The best shape of cluster for the Hubbard model on the triangular lattice at n = 6/5

Spin-½ electrons move on an infinite two-dimensional lattice. The bond vectors, in the lattice basis, are (1,0), (0,1), (1,1). Each site has six bonds.

  H = −Σ_bonds t T_ij + Σ_sites U d_i,

with T_ij = Σ_σ (c†_iσ c_jσ + h.c.), n_i = n_i↑ + n_i↓ and d_i = n_i↑ n_i↓. Here t = 1 and U = 4. There are n = 6/5 electrons per site, and e is the ground-state energy per site.

Which of these clusters of four sites gives the highest lower bound on e? Sites are named by position, so 10 is the site at (1,0).
  (a) 00 01 10 12
  (b) 01 10 11 22
  (c) 00 01 02 11
  (d) 00 01 10 11

Bounds are rounded outwards (lower ones down, upper ones up), and a tiny safety margin can shift even round values. Gaps come from the printed numbers.

Averaging a ground state over the lattice's symmetries keeps its energy and gives equivalent terms equal means. So if a cluster operator h has the same total coefficient, for each type of term, as one cell of H − μ Σ n_i, then e − 1.2μ = ⟨h⟩, which is at least the lowest level λ of h over all sectors of particle number and Sᶻ. Each bound has its own best μ, and a cluster's means refer to a mixture of the lowest states of h with the right density. A cell has three bonds, so with the sites numbered as listed, equal weights are:
cluster | bonds | shape | weight of a bond | of a site
(a) | 12 13 24 | path | 1 | 1/4
(b) | 13 23 34 | star | 1 | 1/4
(c) | 12 14 23 24 | triangle, one dangling site | 3/4 | 1/4
(d) | 12 13 14 24 34 | two triangles | 3/5 | 1/4

Upper bounds come from trial states. Uncorrelated sites, filled at random so as to minimize just the on-site terms, have energy 0.8. A Hartree–Fock state with no appreciable local spins and about equal densities on all sites gives e ≤ −0.3048. Separate strips holding 5/6 of the bonds, in matrix-product states of bond dimension 120, give e ≤ −0.2730. A gap is the distance from a lower bound to −0.3048, relative to the energy 0.8 + 0.3048 = 1.1048 gained over the uncorrelated sites.

Each bound is at its best μ. N lists the particle numbers in one optimal mixture, with uncertified probabilities.
cluster | equal weights | optimized weights | gap | N | seconds
(a) | −2.6430 | −2.5343 | 202% | 4 (0.20), 5 (0.80) | <0.1
(b) | −2.1976 | −2.0751 | 160% | 4 (0.20), 5 (0.80) | <0.1
(c) | −1.8060 | −1.2857 | 89% | 3 (0.067), 4 (0.066), 5 (0.867) | 0.1
(d) | −1.3027 | −1.1746 | 79% | 4 (0.20), 5 (0.80) | 0.1

Cluster (d) is best either way. Here a cluster with more bonds always gives the better optimized bound. Reweighting helps (c) most, by 0.5203.

The weights of (a), at μ = 4.67, round to
  h = −1.36 T_12 − 1.64(T_13 + T_24)/2 + 3.69(d_1 + d_2)/2 + 0.31(d_3 + d_4)/2 − 3.93(n_1 + n_2)/2 − 0.74(n_3 + n_4)/2.
With 0, 1, 2, … electrons the lowest levels are about 0.00, −3.54, −6.41, −7.32, −8.139, −8.138, −8.07, −6.95, −5.34. The proved minimum gives e ≥ −8.1391 + 4.67 × 1.2 = −2.5351. A separate certificate, not shown, has less rounded coefficients, and its own minimum over all particle numbers gives −2.5343.

The weights of (c), at μ = 4.67, round to
  h = −1.97(T_12 + T_24)/2 − T_14 − 0.03 T_23 + 2.61(d_1 + d_4)/2 + 1.4 d_2 − 0.01 d_3 − 3.05(n_1 + n_4)/2 − 1.62 n_2.
The levels are about 0.00, −3.54, −6.69, −6.887, −6.893, −6.895, −6.881, −6.12, −5.34. The proved minimum gives e ≥ −6.8953 + 4.67 × 1.2 = −1.2913. A separate certificate with less rounded coefficients gives −1.2857.

For (d), at μ = 3.72, h is the sum over rows of the coefficient times the average of the operators.
operators | equal share | mean at equal shares (uncertified) | optimized coefficient, rounded
T_ij, total −3:
  T_12, T_13, T_24, T_34 | 4/5 | 0.91 | −2.12
  T_14 | 1/5 | 0.53 | −0.88
d_i, total 4:
  d_1, d_4 | 1/2 | 0.21 | 2.79
  d_2, d_3 | 1/2 | 0.39 | 1.21
n_i, total −3.72:
  n_1, n_4 | 1/2 | 1.07 | −2.97
  n_2, n_3 | 1/2 | 1.33 | −0.75
The levels are about 0.00, −2.82, −5.24, −5.57, −5.641, −5.638, −5.08, −4.29, −3.44. The proved minimum gives e ≥ −5.6409 + 3.72 × 1.2 = −1.1769. A separate certificate with less rounded coefficients gives −1.1746. Equal weights let ⟨T_12⟩ exceed ⟨T_14⟩ by 0.38, and the optimum brings both to about 0.77.

The gap 0.8698 of (d) splits among the terms of H by the difference of their uncertified means:
term | coefficient per site | mean in the bound | in the best trial state | part of the gap
T_ij | −3 | 0.76868 | 0.58160 | 0.561
d_i | 4 | 0.28287 | 0.36000 | 0.309

Two shapes can share H, each adding its own λ. Pairing (d) with (a), (b) or (c) gains nothing at this precision.

Result: −1.1746 ≤ e ≤ −0.3048, a gap of 79%. The lower bound comes from the separate certificate for cluster (d).

With U set to zero, the optimized bounds become (a) −3.8833, (b) −3.3942, (c) −2.4001 and (d) −2.4001, so now (c) and (d) tie for best.